How strongly is ⁹Be⁺–⁴⁰Ar bound?

Let ρ = r/(2.2 Å) > 0 be the scaled separation in ⁹Be⁺–⁴⁰Ar, and u = 1/ρ. At rotational quantum number J, in cm⁻¹,

H = −B d²/dρ² + BJ(J + 1)u² + V, B = 0.4736, V = −2480u⁴ − 17640u⁶ + 25500u⁸ − 11470u¹⁰ + 1880u¹².

B belongs to the reduced mass 7.354 daltons. V was fitted to counterpoise-corrected CCSD(T) energies in a diffuse triple-zeta basis from 1.7 to 7.1 Å (rms error 0.3% of the depth), so its coefficients are not the true long-range constants. The rounded numbers define H, whose continuum starts at 0.

Bound the lowest energy E at J = 0, and find the highest J at which H has a negative eigenvalue. All claims are about this model, not about experiment.

Bounds, including the tabulated min U and any figure marked "at least" or "at most", are rounded outwards (lower ones down, upper ones up). The percentages below come from the printed numbers.

V is lowest at u = 1.0400 (r = 2.115 Å), so E ≥ −4291.5. The harmonic quantum there is 349.4. For any W(u), H = B(−d/dρ + W)(d/dρ + W) + U at J = 0, with U = V − 0.4736(W² + u² dW/du), so E ≥ min U. The wall 1880u¹² keeps U bounded below only if W has degree at most 6, with a top coefficient of at most 63.1 in size. With a constant and one power, the bounds and their slack (the distance to the best upper bound below, −4118.7448) are:

W | min U | slack/zero-point energy (173)
94 − 90u | −4246 | 74%
94 − 88u² | −4199 | 46%
93.6 − 85u³ | −4153 | 20%
71 − 61.6u⁴ | −4153 | 20%
45 − 37u⁵ | −4184 | 38%
28 − 22u⁶ | −4212 | 54%

The best of these has U ≈ −2387.42 + 1662.67u⁴ + 116.70u⁵ − 17640.00u⁶ + 23702.90u⁸ − 11470.00u¹⁰ + 1880.00u¹², with minima −2387.4 at u = 0, −4152.0 at u = 1.03 and −4049.4 at u = 1.49. Each row below adds the power for which the search found the highest bound (the time is for its last solution alone):

added | W | min U | slack | time
u⁶ | 93.328 − 98.46u⁴ + 15.63u⁶ | −4125.2 | 3.7% | 200 ms
u | 81.04094 + 30.6285u − 129.6329u⁴ + 28.9828u⁶ | −4118.795 | 0.029% | 300 ms
u⁵ | 43.26116 + 106.59571u − 320.87032u⁴ + 229.426255u⁵ − 47.39316u⁶ | −4118.7485 | 0.0021% | 200 ms

From above, ρ^339 exp(−349.9ρ) has ⟨uⁿ⟩ = 699.8ⁿ(678 − n)!/678!. Its kinetic energy is 85.647 and ⟨V⟩ = −2839.740 − 21807.125 + 34237.031 − 16825.435 + 3031.142, so E ≤ −4118.47. With the same exponential, Ritz's method gives −4118.7438 with ρ^338 to ρ^341 and −4118.7448 with ρ^336 to ρ^345. The dissociation energy of ⁹Be⁺–⁴⁰Ar thus lies in [4118.7448, 4118.7485] cm⁻¹, at least 95.9% of the well's depth. The harmonic level, min V plus half the quantum or −4116.8, is too high by at least 1.9.

Rotation unbinds the pair once 0.4736J(J + 1) + U/u² ≥ 0 everywhere. With W = 0, V/u² ≥ −4351.86, which rules out J ≥ 96. With W = 94.3u − 110u³,

U/u² ≈ −4256.144 + 7501.594u² − 23370.560u⁴ + 25500.000u⁶ − 11470.000u⁸ + 1880.000u¹⁰ ≥ −4261.760,

and 0.4736·95·96 = 4319.232 rules out J ≥ 95. At J = 94, 60 powers of ρ give an energy of at most −6.68. So the last bound rotational level of ⁹Be⁺–⁴⁰Ar has J = 94.

Gaps and ratios use the printed bounds unless stated. Intermediate decimals and uncertified values are each rounded from full precision, but the harmonic level uses the printed min V and quantum. The final lower bound is that of the W with 5 adjustable terms.